Temple and Lehmann bounds for an ion with a frozen exponential core in the s wave

In the continuum in three dimensions, H = −½∇² + V(r) in atomic units, with V(r) = −3/r − 2(1/r + 6)e^(−12r). Bound the lowest level E with ℓ = 0, using N-term polynomials in r times r e^(−4r) or in r² times r e^(−4r²) as reduced radial functions. Errors are relative to the binding energy.

Bounds are rounded outwards (lower ones down, upper ones up), and Temple's parameter ρ is rounded down. Errors and the gap come from the printed numbers.

Temple's bound, E ≥ ⟨H⟩ − σ²/(ρ − ⟨H⟩) with σ² = ⟨H²⟩ − ⟨H⟩², follows from (H − E)(H − ρ) ≥ 0. It needs a ρ above ⟨H⟩ and no higher than the rest of this sector's spectrum. Interval arithmetic shows V ≥ 0.666 − 0.01094808/sinh²(0.44r) − 1.5312 coth(0.44r). That Eckart potential, a constant plus ½[s(s − 1)α²/sinh²(αr) − bα coth(αr)] with α = 0.44, s = 0.87 and b = 6.96, adds ½[−b²/(2n + 2s)² − α²(n + s)²] to that constant for n nodes. It therefore has its second level at 0.666 + ½[−(6.96/3.74)² − 0.8228²] ≈ −1.404, so take ρ = −1.5. For reference, node counting gives −6.08841799 < E < −6.08841798. The tables give the N-term Ritz upper bound, that state's variance and Temple bound, and Lehmann's lower bound. Brackets give errors from the middle of the node count's interval.

For u = r e^(−4r), Hu/u = 1/r − 8 − 2e^(−12r)/r − 12e^(−12r). ⟨1/r⟩ = 4, ⟨e^(−12r)/r⟩ = 0.64 and ⟨e^(−12r)⟩ = 8/125 = 0.064, so ⟨H⟩ ≈ −6.04800. The square is 1/r² − 16/r + 64 − 4e^(−12r)/r² + 8e^(−12r)/r + 192e^(−12r) + 4e^(−24r)/r² + 48e^(−24r)/r + 144e^(−24r), so ⟨H²⟩ ≈ 32.000 − 64.000 + 64.000 − 51.200 + 5.120 + 12.288 + 32.000 + 12.000 + 2.250 ≈ 44.458 and σ² ≈ 7.880. Temple subtracts 7.880/4.548 ≈ 1.733.
With u normalized and ru added, the matrices of 1, H and H² are S ≈ [[1, 0.375], [0.375, 0.1875]], H ≈ [[−6.048, −2.2432], [−2.2432, −0.66724]] and G ≈ [[44.458, 22.8441], [22.8441, 17.499]]. From the unrounded entries, Ritz's equation is λ² + 2.53525λ − 21.2582 ≈ 0. Lehmann's bound, the best Temple bound in the span, is the root below ρ of det(G − ρH − λ(H − ρS)), here λ² − 21.7105λ − 191.120 ≈ 0.
N | Ritz | its σ² | its Temple bound | Lehmann
1 | −6.048 (0.66%) | 7.88 | −7.79 (28%) | −7.79 (28%)
2 | −6.049 (0.65%) | 7.194 | −7.64 (25%) | −6.73 (11%)
3 | −6.0808 (0.13%) | 2.10 | −6.54 (7.4%) | −6.167 (1.3%)
4 | −6.0864 (0.033%) | 0.621 | −6.23 (2.3%) | −6.108 (0.32%)
6 | −6.088327 (0.0015%) | 0.0228 | −6.0933 (0.080%) | −6.08895 (0.0087%)
8 | −6.0884158 (0.000036%) | 0.00133 | −6.08871 (0.0048%) | −6.08861 (0.0032%)
At N = 8 (90 ms), the Ritz state's innermost 1% of probability carries 84% of σ², and its outermost 1% carries 1%. The node count's ρ = −1.29 would take Lehmann's bound to −6.08859 (0.0028%).

For u = r e^(−4r²), Hu/u = −3/r + 12 − 32r² − 2e^(−12r)/r − 12e^(−12r). ⟨1/r⟩ = 4√2/√π ≈ 3.19154, ⟨r²⟩ = 3/16 = 0.1875, ⟨e^(−12r)/r⟩ ≈ 0.275203 and ⟨e^(−12r)⟩ ≈ 0.0366253, so ⟨H⟩ ≈ −4.56453. The square is 9/r² − 72/r + 144 + 192r − 768r² + 1024r⁴ + 12e^(−12r)/r² + 24e^(−12r)/r − 288e^(−12r) + 128r e^(−12r) + 768r²e^(−12r) + 4e^(−24r)/r² + 48e^(−24r)/r + 144e^(−24r), so ⟨H²⟩ ≈ 144.000 − 229.791 + 144.000 + 76.597 − 144.000 + 60.000 + 46.661 + 6.605 − 10.548 + 0.887 + 1.282 + 8.292 + 3.942 + 0.916 ≈ 108.843 and σ² ≈ 88.008. Temple subtracts 88.008/3.0645 ≈ 28.72.
Adding r²u gives S ≈ [[1, 0.1875], [0.1875, 0.0585938]], H ≈ [[−4.56453, −0.855713], [−0.855713, −0.0442819]] and G ≈ [[108.843, 8.06331], [8.06331, 2.93466]]. From the unrounded entries, Ritz's equation is λ² − 0.390742λ − 22.6184 ≈ 0. Lehmann's is λ² + 7.43574λ − 531.837 ≈ 0.
N | Ritz | its σ² | its Temple bound | Lehmann
1 | −4.564 (25%) | 88.0 | −33.3 (447%) | −33.3 (447%)
2 | −4.564 (25%) | 88.0 | −33.3 (447%) | −27.1 (345%)
3 | −5.28 (13%) | 91.8 | −29.6 (386%) | −19.6 (222%)
4 | −5.32 (13%) | 98.7 | −31.2 (412%) | −17.9 (194%)
6 | −5.57 (8.5%) | 106 | −31.7 (421%) | −14.56 (139%)
8 | −5.69 (6.5%) | 110 | −32.0 (426%) | −12.73 (109%)
At N = 8 (1.8 s), the Ritz state's innermost 1% of probability carries 82% of σ², and its outermost 1% carries 1%.

With ρ = −1.5, the tables give at best −6.08861 ≤ E ≤ −6.0884158, a gap of 0.0032%.